Casimir inequalities for a spin-(2, ½) Heisenberg strip with two sites and one pentagon per cell

Each cell n ∈ ℤ has spins aₙ and bₙ of lengths 2 and ½ (ħ = 1), and

H = Σₙ [aₙ·bₙ + aₙ·aₙ₊₁ + bₙ·bₙ₊₂].

Bound the ground-state energy per cell, e, in exact rationals by adding angular momenta.

Bounds and percentage ranges are rounded outwards (lower ends down, upper ends up), but a fraction's decimal after ≈ is rounded to the nearest. The gap and percentages come from the printed bounds.

Averaged over n, let x = ⟨aₙ·bₙ⟩, y = ⟨aₙ·aₙ₊₁⟩ and z = ⟨bₙ·bₙ₊₂⟩, so that e = x + y + z. A block here is two groups of spins, with one coupling inside each and one between them. The pairs in a group of total length A add up to [A(A + 1) − Σs(s + 1)]/2, and groups of lengths A ≥ B have a scalar product in [−B(A + 1), AB]. A block's lowest level, averaged over its images under the lattice's symmetries, is a linear inequality on the means, and a linear program combines these.

Single bonds give x ≥ −3/2, y ≥ −6 and z ≥ −3/4, so e ≥ −3/2 − 6 − 3/4 = −33/4 = −8.25.

Blocks of three spins:
- b₃·(b₁ + a₃) ≥ −½×(5/2 + 1), so x + z ≥ −7/4 (the last optimum had −9/4).
- a₂·(a₁ + a₃) ≥ −2×(4 + 1), so y ≥ −5 (was −6).
Then e = (x + z) + y ≥ −7/4 − 5 = −27/4 = −6.75. An optimal point is x = −3/2, y = −5, z = −1/4.

Blocks of four spins:
- a₂·(a₁ + b₂ + a₃) ≥ −2×(9/2 + 1), so x + 2y ≥ −11 (was −23/2).
- b₃·(b₁ + a₃ + b₅) ≥ −½×(3 + 1), so x + 2z ≥ −2.
Then e = (1/2)(x + 2y) + (1/2)(x + 2z) ≥ −11/2 − 1 = −13/2 = −6.5. An optimal point is x = −1, y = −5, z = −1/2. Such blocks of five or six gain nothing in x, y and z alone.

Bring in the uncoupled p = ⟨aₙ·bₙ₊₁ + bₙ·aₙ₊₁⟩/2, which must cancel in the end:
- With a₂ + b₂ of length 3/2 or 5/2, (a₁ + a₃)·(a₂ + b₂) + 2 a₂·b₂ is at least −15/2 − 3 = −21/2 or −25/2 + 2 = −21/2, so x + y + p ≥ −21/4.
- With b₁ + b₃ of length 0 or 1, −a₂·(b₁ + b₃) + 2 b₁·b₃ is at least 0 − 3/2 = −3/2 or −2 + 1/2 = −3/2, so z − p ≥ −3/4.
Then e = (x + y + p) + (z − p) ≥ −21/4 − 3/4 = −6. An optimal point is x = −1, y = −9/2, z = −1/2, p = 1/4.

All two-group blocks of up to six among nine consecutive spins (ordered a₁, b₁, a₂, …), with 13 unknowns, stay at −6. The uncoupled p was picked with hindsight, by trying subsets of the means in this program's certificate.

From above, take products of blocks in which two groups at full length are coupled to their least total spin. The projection theorem gives the moments, and a bond between blocks has their product. Periods of 1, 2, 3 and 4 cells were searched.
- Single spins, repeated every two cells: point a₁, b₂ up and b₁, a₂ down. Then x = −1, y = −4 and z = 1/4, so e ≤ −19/4 = −4.75.
- Pairs: nothing lower was found.
- Up to five spins, repeated every four cells: couple a₂ with b₂ to total spin 3/2, pointing down, so that ⟨a₂·b₂⟩ = −3/2, ⟨aᶻ₂⟩ = −9/5 and ⟨bᶻ₂⟩ = 3/10; couple a₃ + b₄ + a₅ (spin 9/2) with b₃ + a₄ (spin 5/2) to total spin 2, pointing up, so that, for example, ⟨b₃·b₄⟩ = −11/36, ⟨a₃·b₃⟩ = −11/9, ⟨a₃·a₄⟩ = −44/9, ⟨bᶻ₄⟩ = 11/27, ⟨aᶻ₃⟩ = 44/27, ⟨bᶻ₃⟩ = −1/3 and ⟨aᶻ₄⟩ = −4/3; point b₁ down. Then x = (−22/27 − 3/2 − 2×11/9)/4 = −257/216, y = (−2×44/15 − 2×44/9)/4 = −176/45 and z = (2×1/6 + 2×11/90)/4 = 13/90, so e ≤ −5353/1080 ≈ −4.9565.

Numerically, locally translation-invariant density matrices on 7 spins certify e ≥ −5.884 (1 s for the best cluster tried), and a matrix-product state of bond dimension 32 certifies e ≤ −5.694 (1 s). The gap between the rational bounds −6 and −5353/1080 is 1.04, about 18% of |e| ≈ 5.694. By the numerical bounds, the rational lower bound's own error is 11 to 30% of that gap.

The matrix-product state has x = −1.381, y = −4.487, z = 0.174 and p = 0.908 (uncertified). Its excess over −6, which includes its own error, is the sum of each inequality's slack times its multiplier:

inequality | slack | multiplier | product
x + y + p ≥ −21/4 | 0.290 | 1 | 0.290
z − p ≥ −3/4 | 0.016 | 1 | 0.016

These products, from the rounded means, add up to 0.306.

With coupling J on the z bonds, e = x + y + Jz. Keep to coupled pairs. Other blocks then matter too:
- b₃·(b₁ + b₅) ≥ −½×(1 + 1), so z ≥ −1/2.

J | optimal x, y, z | e ≥
0 to 1 | −3/2, −19/4, −1/4 | −25/4 − (1/4)J
1 to 4 | −1, −5, −1/2 | −6 − (1/2)J